30 spins with all-to-all anisotropic exchange: bounds from sums of squares

30 spins ½ in a fully symmetric state have ferromagnetic couplings along x and antiferromagnetic ones along y, in a field (0, 0, 15). On the 31 states of S = 15, with [S_x, S_y] = iS_z,
H = −2 S_x² + 2 S_y² − 15 S_z.
Bound the lowest eigenvalue E.

Bounds are rounded outwards (lower ones down, upper ones up). Gaps and percentages come from the printed numbers, unless stated otherwise.

A coherent state along the unit vector n has ⟨S_x²⟩ = 217.5 n_x² + 7.5, so ⟨H⟩ = −435 n_x² + 435 n_y² − 225 n_z. At n = (√0.9324, 0, 0.26), E ≤ −464.09. At the unrounded minimum the curvatures of ⟨H⟩/S are 54.12 and 116.0, so harmonic fluctuations would lower its −464.095 by (√116.0 − √54.12)²/4, to −467.008 (uncertified). With m the projection on the unrounded best n, the states m = 14 and 13 lie 85.1 and 165 above m = 15, and |⟨15|H|13⟩| ≈ 22.3. Mixing m ≥ 13 gives E ≤ −467.054, m ≥ 11 gives E ≤ −467.221 and m ≥ 7 gives E ≤ −467.233.

Berezin–Lieb. H is an integral over coherent-state projectors, which resolve the identity, of a function found by S_x → 16 n_x and S_x² → 16·16.5 n_x² − 8. So E is at least that function's minimum on the sphere. The function is −528 n_x² + 528 n_y² − 240 n_z. Adding 528 (n² − 1) and completing squares, E ≥ −528 − 120²/528 ≥ −555.28.

Real squares. Adding 2 times the Casimir S_x² + S_y² + S_z² = 240 gives H + 480 = 4 S_y² + 2 S_z² − 15 S_z. Completing each square, E ≥ −480 − 7.5²/2 ≥ −508.13. Equality would need the sharp values S_y = 0 and S_z = 3.75, against ΔS_x ΔS_y ≥ |⟨S_z⟩|/2 = 1.875. Complex squares A†A, with A linear in the spin, could also use the commutators, but here the best of them give only −508.07.

Diagonalization gives E ≤ −467.23398, which is about 3.14 below the best coherent state's −464.095. Gaps are shares of that 3.14. The harmonic estimate is too high by 7.2%. The best sums of squares of polynomials of degree d in the spin give these bounds, beside the (uncertified) moments of their dual solutions. Each row has its own certificate, which isn't printed.
d | operators | E ≥ | gap | ⟨S_x²⟩ | ⟨S_y²⟩ | ⟨S_z²⟩ | ⟨S_z⟩ | time
1 | 4 | −508.06292 | 1300% | 225.99 | 0.02 | 14.00 | 3.74 | 20 ms
2 | 9 | −467.57434 | 11% | 208.80 | 4.79 | 26.41 | 3.97 | 60 ms
3 | 16 | −467.23758 | 0.11% | 209.03 | 5.02 | 25.95 | 3.95 | 0.2 s
4 | 25 | −467.23421 | 0.0073% | 209.04 | 5.02 | 25.94 | 3.95 | 0.5 s
exact | – | −467.23399 | – | 209.04 | 5.02 | 25.94 | 3.95 | –

For other spins, with the linear terms multiplied by S/15, the energy, that scale and each method's gap are below. The row S = 15 uses the figures above, and the others unrounded ones.
S | E ≤ | scale | Berezin–Lieb | real squares | d = 1 | d = 2
7/2 | −24.10 | 1.32 | 1684% | 675% | 671% | 11%
15/2 | −114.21 | 1.69 | 2694% | 1205% | 1201% | 22%
15 | −467.23 | 3.14 | 2804% | 1302% | 1300% | 11%
30 | −1890.52 | 6.11 | 2832% | 1341% | 1340% | 5.2%
60 | −7605.85 | 12.1 | 2844% | 1359% | 1358% | 2.5%